Charge transfer with four strictly correlated electrons on 7 sites of a square lattice

A finite lattice model has four electrons, at most one per site. The sites are A (0,0), B (1,0), C (0,1), D (4,0), E (5,0), F (6,0), G (5,1):

  A B     D E F
  C         G

The Coulomb pair energy 36/r is rounded to w = 36, 25, 18, 12, 9, 9, 7, 7, 6, 6 at squared distances r² = 1, 2, 4, 9, 16, 17, 25, 26, 36, 37. For 0 ≤ x ≤ 0.75 the mean occupations are ρ = A 1 − x, B 0.9, C 1 − x, D 0.25 + x, E 0.3, F 0.3, G 0.25 + x. A plan is a mixture of configurations (lists of occupied sites) with these means, and V(x) is the least mean repulsion of any plan.

The pair energies are
   B  C  D  E  F  G
A 36 36  9  7  6  7
B    25 12  9  7  9
C        9  7  6  7
D          36 18 25
E             36 36
F                25

Lower bounds. For a potential u on the sites, let c be the least of repulsion minus summed u over the 35 configurations. Averaging over a plan gives V(x) ≥ c + Σ u_i ρ_i(x), a line of slope u_D + u_G − u_A − u_C. Each u below is optimal at the stated x, and a configuration that attains c is in brackets.
1. At x = 0, u = (50, 43, 39, 11, 4, 0, 4) has c = 127 − 143 = −16 (ABCD) and Σuρ = 132.65 − 74x, so V ≥ 116.65 − 74x.
2. At x = 0.75, u = (11, 18, 0, 34, 40, 9, 29) has c = 109 − 103 = 6 (ABDE) and Σuρ = 57.65 + 52x, so V ≥ 63.65 + 52x.
3. Lines 1 and 2 cross at x ≈ 0.42, where u = (37, 31, 26, 8, 14, 0, 10) has c = 120 − 108 = 12 (ABCE) and Σuρ = 99.6 − 45x, so V ≥ 111.6 − 45x.
4. Lines 1 and 3 cross at x ≈ 0.17, where u = (41, 35, 30, 8, 10, 0, 10) has c = 120 − 116 = 4 (ABCE) and Σuρ = 110 − 53x, so V ≥ 114 − 53x.
5. Lines 2 and 3 cross at x ≈ 0.49, where u = (14, 8, 3, 15, 21, 0, 10) has c = 109 − 58 = 51 (ABDE) and Σuρ = 36.75 + 8x, so V ≥ 87.75 + 8x.
6. Lines 1 and 4 cross at x ≈ 0.13, where u = (50, 43, 39, 16, 9, 0, 9) has c = 127 − 148 = −21 (ABCD) and Σuρ = 136.65 − 64x, so V ≥ 115.65 − 64x.
7. Lines 2 and 5 cross at x ≈ 0.55, where u = (11, 17, 0, 24, 30, 9, 19) has c = 109 − 82 = 27 (ABDE) and Σuρ = 48.75 + 32x, so V ≥ 75.75 + 32x.
8. Lines 2 and 7 cross at x ≈ 0.61, where u = (11, 17, 0, 33, 39, 9, 28) has c = 109 − 100 = 9 (ABDE) and Σuρ = 55.95 + 50x, so V ≥ 64.95 + 50x.

Upper bounds. At both ends, and wherever the highest line changes, a plan attains it:
x = 0: 0.3 ABCE + 0.25 ABCG + 0.2 ABCF + 0.15 ABCD + 0.1 ACDF costs 0.3·120 + 0.25·120 + 0.2·116 + 0.15·127 + 0.1·84 = 116.65.
Lines 1 and 6, x = 1/10 = 0.1: 0.35 ABCG + 0.3 ABCE + 0.1 ABDF + 0.1 ACDF + 0.1 BCDF + 0.05 ABCD costs 0.35·120 + 0.3·120 + 0.1·88 + 0.1·84 + 0.1·77 + 0.05·127 = 109.25.
Lines 6 and 4, x = 1.65/11 = 0.15: 0.3 ABCE + 0.3 ABCG + 0.15 ABDF + 0.15 BCDF + 0.1 ACDG costs 0.3·120 + 0.3·120 + 0.15·88 + 0.15·77 + 0.1·93 = 106.05.
Lines 4 and 3, x = 2.4/8 = 0.3: 0.3 ABCE + 0.3 BCDG + 0.15 ABDF + 0.15 ABFG + 0.1 ACDG costs 0.3·120 + 0.3·87 + 0.15·88 + 0.15·90 + 0.1·93 = 98.1.
Lines 3 and 5, x = 23.85/53 = 0.45: 0.3 ABEG + 0.3 BCDG + 0.15 ABDF + 0.15 BCDF + 0.1 ACDG costs 0.3·104 + 0.3·87 + 0.15·88 + 0.15·77 + 0.1·93 = 91.35.
Lines 5 and 7, x = 12/24 = 0.5: 0.4 BCDG + 0.25 ABEG + 0.1 ABDF + 0.1 ADFG + 0.1 BCDF + 0.05 ABDE costs 0.4·87 + 0.25·104 + 0.1·88 + 0.1·90 + 0.1·77 + 0.05·109 = 91.75.
Lines 7 and 8, x = 10.8/18 = 0.6: 0.4 BCDG + 0.2 BDFG + 0.15 ABDE + 0.15 ABEG + 0.1 ADFG costs 0.4·87 + 0.2·96 + 0.15·109 + 0.15·104 + 0.1·90 = 94.95.
Lines 8 and 2, x = 1.3/2 = 0.65: 0.35 BCDG + 0.3 BDFG + 0.1 ABDE + 0.1 ABEG + 0.1 ADEG + 0.05 ABDG costs 0.35·87 + 0.3·96 + 0.1·109 + 0.1·104 + 0.1·120 + 0.05·98 = 97.45.
x = 0.75: 0.3 BDFG + 0.25 BCDG + 0.2 BDEG + 0.15 ABDG + 0.1 ADEG costs 0.3·96 + 0.25·87 + 0.2·127 + 0.15·98 + 0.1·120 = 102.65.
Mixing neighbouring plans attains it in between, so V is exact throughout. Its greatest sag below its end-to-end chord is 16.9, and relative to that the largest gap was 42% with 2 lines, 14% with 3 or 4, 6.8% with 5 or 6 and 0.53% with 7.

At a kink two potentials are optimal, so their difference stops a combination of counts n from fluctuating:
x | slope | in every optimal plan
0.1 | −74 → −64 | n(DEG) = 1
0.15 | −64 → −53 | 10n(EG) + 9n(F) + n(BD) = 11, and also n(ACF) = 2
0.3 | −53 → −45 | 2n(E) + n(DFG) = 2
0.45 | −45 → 8 | 30n(DE) + 23n(FG) = 53
0.5 | 8 → 32 | n(AC) = 1
0.6 | 32 → 50 | n(DEG) = 2
0.65 | 50 → 52 | n(ACF) = 1
For any bias b between −45 and 8, V(x) − bx is least at x = 0.45.